Contact forces on a line: energy bounds for AAAABBB with masses 2 : 1

Particles on a continuous line, at zero total momentum, have H = Σpᵢ²/2mᵢ − Σgᵢⱼ δ(xᵢ − xⱼ), with ħ = 1, masses m_A = 2 and m_B = 1, and couplings g_AA = 1, g_AB = 1 and g_BB = 2. Like particles are bosons. Bound the bottom E of the spectrum of AAAABBB, and test its stability.

Bounds given as decimals are rounded outwards (lower ones down, upper ones up), and decimal values of ε down. Percentages come from the printed numbers.

Pairs. If the kinetic energy is shared out as Σaᵢⱼpᵢⱼ², with pᵢⱼ conjugate to xᵢ − xⱼ, each attractive pair contributes at least −g²/4a. With μ the reduced mass, the naive a = 1/(12μ) drops the pairs' overall motion, and Hall and Post's a = (mᵢ + mⱼ)/(2μΣm) does not. Their optimized version also mixes spectators' momenta into each pᵢⱼ (particles are numbered alphabetically). Percentages are gaps to the best upper bound, relative to its size.
The attractive pairs AA, AB and BB get a = (1/12, 1/8, 1/6) and E ≥ 6 × (−3) + 12 × (−2) + 3 × (−6) = −60 (131%), or a = (2/11, 9/44, 2/11) and E ≥ 6 × (−11/8) + 12 × (−11/9) + 3 × (−11/2) = −473/12 (51%). With p₁₂ = (p₁ − p₂)/2, p₁₅ = (p₁ − p₅)/2 + (1/11)(p₂ + p₃ + p₄) + (1/22)(p₆ + p₇) and p₅₆ = (p₅ − p₆)/2, the shares can be a = (0.16171, 0.17584, 0.38763), rounded down, and E ≥ −34.08 (31%).

Orderings. Cut space into the orderings of the particles, and split each contact's g into shares y and y′ for the two orderings that meet there. In one ordering, give the particles numbers u that step up by y from left to right. Completing the squares |∂ᵢΨ + 2mᵢuᵢΨ|², with Σmu shifted to 0, absorbs those shares and leaves the energy ε = −2[Σmu² − (Σmu)²/Σm], so E ≥ min ε. One choice is y = g/2. Another is Barta's, 2mᵢuᵢ = −∂ᵢ ln ψ for ψ = exp(−Σκᵢⱼ|xᵢ − xⱼ|) with κ = μg, and then ε is ψ's local energy. Mirror images are counted together.
Here κ = 1 (AA), 2/3 (AB) and 1 (BB).
ordering | ε for y = g/2 | 2mu from ψ | its ε
AAAABBB | −342/11 | −5, −3, −1, 1, 2/3, 8/3, 14/3 | −71/3
AAABABB | −267/11 | −5, −3, −1, −2/3, 7/3, 8/3, 14/3 | −223/9
AAABBAB | −33 | −5, −3, −1, −2/3, 4/3, 11/3, 14/3 | −217/9
AAABBBA | −531/11 | −5, −3, −1, −2/3, 4/3, 10/3, 5 | −65/3
AABAABB | −265/11 | −5, −3, −2, 1/3, 7/3, 8/3, 14/3 | −79/3
AABABAB | −243/11 | −5, −3, −2, 1/3, 4/3, 11/3, 14/3 | −77/3
AABABBA | −379/11 | −5, −3, −2, 1/3, 4/3, 10/3, 5 | −209/9
AABBAAB | −377/11 | −5, −3, −2, 0, 5/3, 11/3, 14/3 | −229/9
AABBABA | −411/11 | −5, −3, −2, 0, 5/3, 10/3, 5 | −23
AABBBAA | −54 | −5, −3, −2, 0, 2, 3, 5 | −21
ABAAABB | −251/11 | −5, −10/3, −5/3, 1/3, 7/3, 8/3, 14/3 | −85/3
ABAABAB | −229/11 | −5, −10/3, −5/3, 1/3, 4/3, 11/3, 14/3 | −83/3
ABAABBA | −361/11 | −5, −10/3, −5/3, 1/3, 4/3, 10/3, 5 | −227/9
ABABAAB | −236/11 | −5, −10/3, −5/3, 0, 5/3, 11/3, 14/3 | −247/9
ABABABA | −24 | −5, −10/3, −5/3, 0, 5/3, 10/3, 5 | −25
ABBAAAB | −331/11 | −5, −10/3, −4/3, −1/3, 5/3, 11/3, 14/3 | −83/3
BAAAABB | −225/11 | −14/3, −11/3, −5/3, 1/3, 7/3, 8/3, 14/3 | −277/9
BAAABAB | −203/11 | −14/3, −11/3, −5/3, 1/3, 4/3, 11/3, 14/3 | −271/9
BAABAAB | −19 | −14/3, −11/3, −5/3, 0, 5/3, 11/3, 14/3 | −269/9
Halving is limited by AABBBAA, where u = (0, 1/2, 1, 2, 3, 7/2, 4) and E ≥ −2[71 − 22²/11] = −54 (107%). Barta's choice is limited by BAAAABB, and gives E ≥ −277/9 (18%).

Best shares. Maximizing min ε, with y + y′ ≥ g at each contact, is a convex problem, whose solution is rounded here. The last column compares its multipliers with the orderings' probabilities in the best one-term trial state, each rounded so that they add up to 1.
ordering | y | ε | probability
AAAABBB | 0.5, 0.5, 0.5, 0.23, 1, 1 | −26.11 | 0.075 / 0.080
AAABABB | 0.5, 0.5, 0.146, 0.77, 0.744, 1 | −26.09 | 0.065 / 0.068
AAABBAB | 0.5, 0.5, 0.099, 1, 0.256, 1.249 | −26.10 | 0.055 / 0.058
AAABBBA | 0.5, 0.5, 0.053, 1, 1, −0.249 | −26.10 | 0.043 / 0.048
AABAABB | 0.5, 0.049, 0.854, 0.5, 0.711, 1 | −26.11 | 0.063 / 0.063
AABABAB | 0.5, 0.009, 0.901, 0.633, 0.289, 1.219 | −26.11 | 0.053 / 0.054
AABABBA | 0.5, −0.031, 0.947, 0.578, 1, −0.219 | −26.11 | 0.042 / 0.045
AABBAAB | 0.5, −0.027, 1, 0.367, 0.5, 1.186 | −26.10 | 0.051 / 0.053
AABBABA | 0.5, −0.068, 1, 0.422, 1.102, −0.186 | −26.12 | 0.040 / 0.044
AABBBAA | 0.5, −0.102, 1, 1, −0.102, 0.5 | −26.09 | 0.019 / 0.022
ABAAABB | −0.059, 0.951, 0.5, 0.5, 0.679, 1 | −26.10 | 0.066 / 0.063
ABAABAB | −0.092, 0.991, 0.5, 0.595, 0.321, 1.191 | −26.12 | 0.056 / 0.054
ABAABBA | −0.128, 1.031, 0.5, 0.539, 1, −0.191 | −26.10 | 0.044 / 0.045
ABABAAB | −0.121, 1.027, 0.508, 0.405, 0.5, 1.158 | −26.10 | 0.054 / 0.053
ABABABA | −0.158, 1.068, 0.461, 0.461, 1.068, −0.158 | −26.09 | 0.021 / 0.022
ABBAAAB | −0.155, 1, 0.492, 0.5, 0.5, 1.128 | −26.11 | 0.057 / 0.054
BAAAABB | 1.059, 0.5, 0.5, 0.5, 0.638, 1 | −26.10 | 0.087 / 0.076
BAAABAB | 1.092, 0.5, 0.5, 0.548, 0.362, 1.155 | −26.12 | 0.074 / 0.066
BAABAAB | 1.121, 0.5, 0.452, 0.452, 0.5, 1.121 | −26.08 | 0.035 / 0.032
So E ≥ −26.12, and with six decimals in y, E ≥ −26.101 (0.28%, 0.2 s).

Upper bounds. The state exp(−Σ c × gap between neighbours) is continuous if each rate c depends only on the two groups that the gap separates, and an ordering then has weight Π1/c, as does its mirror image.
Barta's ψ has c = 5 (A|AAABBB), 14/3 (B|AAAABB), 8 (AA|AABBB), 25/3 (AB|AAABB), 22/3 (BB|AAAAB), 9 (AAA|ABBB), 10 (AAB|AABB), 29/3 (ABB|AAAB) and 8 (BBB|AAAA), and the weighted mean of its ε gives E ≤ −25.88. Rates (5.3, 4.4, 8.4, 8.4, 7.2, 9.4, 10, 9.7, 8.2) give −25.991, and a sum of six such terms gives −26.027 (7.4 s).

Result. The same method bounds the fragments, whose energies are the break-up thresholds. For the whole cluster, −26.101 ≤ E ≤ −26.027. The thresholds obey E(AAABBB) ≥ −17.069, E(AAAABB) ≥ −15.342, E(AABBB) + E(AA) ≥ −11.199 and E(AAAAB) + E(BB) ≥ −9.629, and the rest are no lower than the last, so AAAABBB is stable by at least 8.9.